Bounds on the pair-binding energy of a 12-site piece of the triangular lattice in the attractive Hubbard model

The sites, with one orbital each, lie on a triangular grid:

 1   2   3   4
       5       6   7
     8   9      10  11
      12

The 16 nearest-neighbour bonds are 1–2–3–4, 6–7, 8–9, 10–11, 2–5, 3–5, 4–6, 5–8, 5–9, 6–10, 7–10, 7–11, 8–12 and 9–12. The Hamiltonian is H = −t Σ hᵢⱼ + U Σ nᵢ↑nᵢ↓, where hᵢⱼ = Σσ (c†ᵢσ cⱼσ + h.c.) hops along a bond. Here t = 1 and U = −1, so energies are in units of t.

E(N) is the lowest energy of this finite lattice model with N electrons and any spin. We bound Δ = E(12) + E(10) − 2E(11).

Bounds are rounded outwards (lower ones down, upper ones up). Differences and percentages come from the printed numbers.

The one-electron levels are −2.9251, −2.6421, −1.8077, −0.8828, −0.2189, 0.3273, 0.8363, 1 (twice), 1.4647, 1.8483 and 2, so 11 free electrons leave an open shell, with one in the orbital at 0.3273. Site by site, the frontier orbital is (0.08, −0.03, 0.30, 0.30, −0.37, −0.40, −0.08, −0.08, −0.08, −0.08, 0.51, 0.48) at 0.3273.

energy | N = 10 | N = 11 | N = 12 | second difference
free electrons | −16.9532 | −16.6259 | −16.2986 | 0.0000
least interaction energy | −5 | −5 | −6 | −1
best determinant found (upper bounds) | −19.199 | −19.287 | −19.558 | −0.183
Lanczos vector (upper bounds) | −19.357 | −19.434 | −19.719 | −0.208

The Lanczos vectors have spins 0, 1/2 and 0. To prove Δ < 0, a lower bound on E(11) must exceed the mean of its neighbours' upper bounds, −19.538. For each N we minimize ⟨H⟩ over moments for which ⟨A†B⟩ is a positive semidefinite matrix and ⟨A†(Σnᵢ − N)⟩ = 0, averaging over the four permutations of the sites that preserve H, and verify the dual solution in interval arithmetic. For N = 11 every multiplet has a member with total Sᶻ = ½, so that is fixed too. Rung 0 draws A and B from 1, cᵢσ, nᵢ, nᵢ↑nᵢ↓, cᵢ↑cᵢ↓ and the spins Sᵢ, and each later rung adds a family, all together with adjoints, spin-rotated images and i ↔ j.

rung | added | most moments | seconds | E(10) ≥ | E(11) ≥ | E(12) ≥ | Δ ≥ | Δ ≤
0 | – | 635 | 0.6 | −21.954 | −21.626 | −22.299 | −5.385 | 4.176
1 | nᵢ↓cᵢ↑ on the 12 sites | 913 | 0.8 | −19.505 | −19.624 | −19.924 | −0.561 | 0.172
2 | c†ⱼ↓cᵢ↑cᵢ↓ on the 16 bonds | 2083 | 7.0 | −19.480 | −19.580 | −19.889 | −0.501 | 0.084
3 | nᵢcⱼ↑ on the 16 bonds | 3893 | 32 | −19.413 | −19.502 | −19.787 | −0.332 | −0.072

Rung 3 is the first to prove Δ < 0, so no chemical potential makes N = 11 the ground state. Moving one electron between two separate copies that hold 11 each lowers their total energy by 0.072 to 0.332. The last brackets on the three energies are 0.056, 0.068 and 0.068 wide, which makes that on Δ 0.260 wide, or 125% of the trial states' |Δ|.

Rung 2 gives these bounds when it is told less about the sector. With only the mean number fixed, it admits an equal mixture of 10 and 12 electrons, so no list of operators could prove Δ < 0.

rung 2 with | E(10) ≥ | E(11) ≥ | E(12) ≥ | Δ ≥ | Δ ≤
no condition on Sᶻ | −19.480 | −19.774 | −19.889 | −0.501 | 0.472
only ⟨Σnᵢ⟩ = N | −19.480 | −19.774 | −19.889 | −0.501 | 0.472

These are some of the last rung's uncertified moments, with the symmetry-averaged trial states' in brackets.

moment | N = 10 | N = 11 | N = 12
⟨n₁⟩ | 1.453 (1.503) | 1.459 (1.489) | 1.483 (1.481)
⟨n₂⟩ | 0.869 (0.858) | 0.870 (0.857) | 0.868 (0.855)
⟨n₃⟩ | 0.892 (0.891) | 0.978 (0.977) | 1.050 (1.041)
⟨n₄⟩ | 1.087 (1.094) | 1.158 (1.155) | 1.264 (1.269)
⟨n₅⟩ | 0.834 (0.834) | 0.968 (0.970) | 1.103 (1.116)
⟨n₆⟩ | 0.903 (0.892) | 1.093 (1.102) | 1.244 (1.267)
⟨n₇⟩ | 0.624 (0.625) | 0.617 (0.614) | 0.620 (0.615)
Σ⟨nᵢ↑nᵢ↓⟩ | 2.676 (2.589) | 3.100 (2.985) | 3.727 (3.621)

Around other electron numbers, rung 2 gives:

N | E(N) ≥ | E(N) ≤ | Δ ≥ | trial Δ | Δ ≤
7 | −16.800 | −16.744 | – | – | –
8 | −18.141 | −18.060 | 0.649 | 0.803 | 0.965
9 | −18.671 | −18.573 | −0.475 | −0.271 | −0.075
10 | −19.480 | −19.357 | 0.463 | 0.707 | 0.953
11 | −19.580 | −19.434 | −0.501 | −0.208 | 0.084
12 | −19.889 | −19.719 | 0.269 | 0.586 | 0.926
13 | −19.589 | −19.418 | −0.571 | −0.185 | 0.157
14 | −19.518 | −19.302 | 0.026 | 0.520 | 0.952
15 | −18.989 | −18.666 | – | – | –